A ground-state mean from energy bounds: a Kitaev–Γ model on an open chain of three sites

Each site has a spin ½ with Pauli matrices X, Y, Z, and a string is a product of these. Enclose ⟨O⟩ in any ground state, for
  (a) H = −3Z₁Z₂ − 3X₂X₃ + 2X₁Y₂ + 2Y₁X₂ + 2Y₂Z₃ + 2Z₂Y₃
    O = Z₁Z₂
  (b) H = −X₁X₂ − 3Z₂Z₃ − Y₁Z₂ − Z₁Y₂ + X₂Y₃ + Y₂X₃
    O = X₁X₂
  (c) H = −Z₁Z₂ − X₂X₃ + X₁Y₂ + Y₁X₂ + Y₂Z₃ + Z₂Y₃
    O = −Y₂Z₃

Bounds are rounded outwards (lower ones down, upper ones up). Percentages come from the rounded numbers as printed.

(a) For an upper bound, start from the uniform mixture with Y₁X₂ = −1, Z₁Z₂ = 1. With c = cos θ and s = sin θ, U = exp(iθG/2) has U†PU = cP + i·sPG if P anticommutes with G. Apply U in turn for
  G = Z₁Y₂X₃, c₁ = 15/17, s₁ = −8/17
  G = Y₁Y₂Y₃, c₂ = 4/5, s₂ = 3/5
  G = Z₁X₂Z₃, c₃ = 12/13, s₃ = −5/13
Only products of the fixed strings have nonzero means in the starting state, so ⟨Z₁Z₂⟩ = c₁c₃ − s₁s₂s₃ = 12/17, ⟨X₂X₃⟩ = −s₁c₃ − c₁s₂s₃ = 141/221, ⟨X₁Y₂⟩ = −c₁c₂ = −12/17, ⟨Y₁X₂⟩ = −c₂c₃ = −48/65, ⟨Y₂Z₃⟩ = s₁s₂c₃ + c₁s₃ = −3/5, ⟨Z₂Y₃⟩ = −s₂ = −3/5. This gives ⟨H⟩ = −3·(12/17) − 3·(141/221) + 2·(−12/17) + 2·(−48/65) + 2·(−3/5) + 2·(−3/5) ≤ −9.3203.

If K = H + λO has ⟨K⟩ ≥ L in every state, then in a ground state λ⟨O⟩ is at least L minus the trial energy.

For λ = 3, K = −3X₂X₃ + 2X₁Y₂ + 2Y₁X₂ + 2Y₂Z₃ + 2Z₂Y₃. On any set of mutually anticommuting strings P, Σ⟨P⟩² ≤ 1, because the operator Σ⟨P⟩P has the mean Σ⟨P⟩² and squares to that same number. These inequalities can be added with weights. The weighted sets
  6 × {X₂X₃, X₁Y₂}
  4 × {Y₁X₂, Y₂Z₃}
  3 × {Y₁X₂, Z₂Y₃}
  1 × {X₁Y₂, Z₂Y₃}
add up to 6⟨X₂X₃⟩² + 7⟨X₁Y₂⟩² + 7⟨Y₁X₂⟩² + 4⟨Y₂Z₃⟩² + 4⟨Z₂Y₃⟩² ≤ 14. By Cauchy–Schwarz, with each squared coupling divided by its coefficient in that sum,
  ⟨K⟩² ≤ 14·(9/6 + 4/7 + 4/7 + 4/4 + 4/4) = 65,
so ⟨O⟩ ≥ (−√65 + 9.3203)/3 ≥ 0.419.

For λ = −4, K = −7Z₁Z₂ − 3X₂X₃ + 2X₁Y₂ + 2Y₁X₂ + 2Y₂Z₃ + 2Z₂Y₃. The weighted sets
  5 × {Z₁Z₂, X₂X₃}
  1 × {Y₁X₂, Y₂Z₃}
  2 × {Z₁Z₂, Y₂Z₃}
  1 × {Y₁X₂, Z₂Y₃}
  2 × {X₁Y₂, Z₂Y₃}
add up to 7⟨Z₁Z₂⟩² + 5⟨X₂X₃⟩² + 2⟨X₁Y₂⟩² + 2⟨Y₁X₂⟩² + 3⟨Y₂Z₃⟩² + 3⟨Z₂Y₃⟩² ≤ 11. By Cauchy–Schwarz,
  ⟨K⟩² ≤ 11·(49/7 + 9/5 + 4/2 + 4/2 + 4/3 + 4/3) = 2552/15,
so ⟨O⟩ ≤ (√(2552/15) − 9.3203)/4 ≤ 0.931.

Hence 0.419 ≤ ⟨O⟩ ≤ 0.931, which is 26% of [−1, 1]. Numerically (uncertified) ⟨O⟩ ≈ 0.680.

(b) For an upper bound, take the state (unnormalized, with Z = 1 on ↑):
  4|↑↑↑⟩ + i|↑↓↑⟩ − 2i|↑↓↓⟩ + 4i|↓↑↑⟩ + |↓↓↑⟩ + 2|↓↓↓⟩ on sites 1, 2 and 3, with ⟨X₁X₂⟩ = ⟨Z₁Y₂⟩ = 8/21, ⟨Y₁Z₂⟩ = 13/21, ⟨X₂Y₃⟩ = ⟨Y₂X₃⟩ = −16/21, ⟨Z₂Z₃⟩ = 19/21
This gives ⟨H⟩ = −8/21 − 3·(19/21) − 13/21 − 8/21 − 16/21 − 16/21 = −118/21 ≤ −5.6190.

For λ = 1, K = −3Z₂Z₃ − Y₁Z₂ − Z₁Y₂ + X₂Y₃ + Y₂X₃. The weighted sets
  1 × {Y₁Z₂, Y₂X₃}
  3 × {Z₂Z₃, Z₁Y₂}
  1 × {Y₁Z₂, X₂Y₃}
add up to 3⟨Z₂Z₃⟩² + 2⟨Y₁Z₂⟩² + 3⟨Z₁Y₂⟩² + ⟨X₂Y₃⟩² + ⟨Y₂X₃⟩² ≤ 5. By Cauchy–Schwarz,
  ⟨K⟩² ≤ 5·(9/3 + 1/2 + 1/3 + 1 + 1) = 175/6,
so ⟨O⟩ ≥ (−√(175/6) + 5.619) ≥ 0.218.

For λ = −2, K = −3X₁X₂ − 3Z₂Z₃ − Y₁Z₂ − Z₁Y₂ + X₂Y₃ + Y₂X₃. The weighted sets
  1 × {X₁X₂, Y₂X₃}
  2 × {X₁X₂, Z₂Z₃}
  1 × {Z₂Z₃, Z₁Y₂}
  1 × {Y₁Z₂, X₂Y₃}
add up to 3⟨X₁X₂⟩² + 3⟨Z₂Z₃⟩² + ⟨Y₁Z₂⟩² + ⟨Z₁Y₂⟩² + ⟨X₂Y₃⟩² + ⟨Y₂X₃⟩² ≤ 5. By Cauchy–Schwarz,
  ⟨K⟩² ≤ 5·(9/3 + 9/3 + 1 + 1 + 1 + 1) = 50,
so ⟨O⟩ ≤ (√50 − 5.619)/2 ≤ 0.727.

Hence 0.218 ≤ ⟨O⟩ ≤ 0.727, which is 25% of [−1, 1]. Numerically ⟨O⟩ ≈ 0.382.

(c) For an upper bound, take the state:
  5|↑↑↑⟩ − 3i|↑↑↓⟩ − 2i|↑↓↑⟩ + 2|↑↓↓⟩ + |↓↑↑⟩ − i|↓↑↓⟩ − 4i|↓↓↑⟩ on sites 1, 2 and 3, with ⟨X₁Y₂⟩ = ⟨Y₁X₂⟩ = ⟨Y₂Z₃⟩ = ⟨Z₂Y₃⟩ = −2/3, ⟨Z₁Z₂⟩ = ⟨X₂X₃⟩ = 2/3
This gives ⟨H⟩ = −2/3 − 2/3 − 2/3 − 2/3 − 2/3 − 2/3 = −4.

For λ = 1, K = −Z₁Z₂ − X₂X₃ + X₁Y₂ + Y₁X₂ + Z₂Y₃. The weighted sets
  2 × {Z₁Z₂, X₂X₃}
  1 × {X₂X₃, X₁Y₂}
  2 × {Y₁X₂, Z₂Y₃}
  1 × {X₁Y₂, Z₂Y₃}
add up to 2⟨Z₁Z₂⟩² + 3⟨X₂X₃⟩² + 2⟨X₁Y₂⟩² + 2⟨Y₁X₂⟩² + 3⟨Z₂Y₃⟩² ≤ 6. By Cauchy–Schwarz,
  ⟨K⟩² ≤ 6·(1/2 + 1/3 + 1/2 + 1/2 + 1/3) = 13,
so ⟨O⟩ ≥ (−√13 + 4) ≥ 0.394.

For λ = −3, K = −Z₁Z₂ − X₂X₃ + X₁Y₂ + Y₁X₂ + 4Y₂Z₃ + Z₂Y₃. The weighted sets
  1 × {X₂X₃, X₁Y₂}
  2 × {Y₁X₂, Y₂Z₃}
  2 × {Z₁Z₂, Y₂Z₃}
  1 × {X₁Y₂, Z₂Y₃}
add up to 2⟨Z₁Z₂⟩² + ⟨X₂X₃⟩² + 2⟨X₁Y₂⟩² + 2⟨Y₁X₂⟩² + 4⟨Y₂Z₃⟩² + ⟨Z₂Y₃⟩² ≤ 6. By Cauchy–Schwarz,
  ⟨K⟩² ≤ 6·(1/2 + 1 + 1/2 + 1/2 + 16/4 + 1) = 45,
so ⟨O⟩ ≤ (√45 − 4)/3 ≤ 0.903.

Hence 0.394 ≤ ⟨O⟩ ≤ 0.903, which is 25% of [−1, 1]. Numerically ⟨O⟩ ≈ 0.667.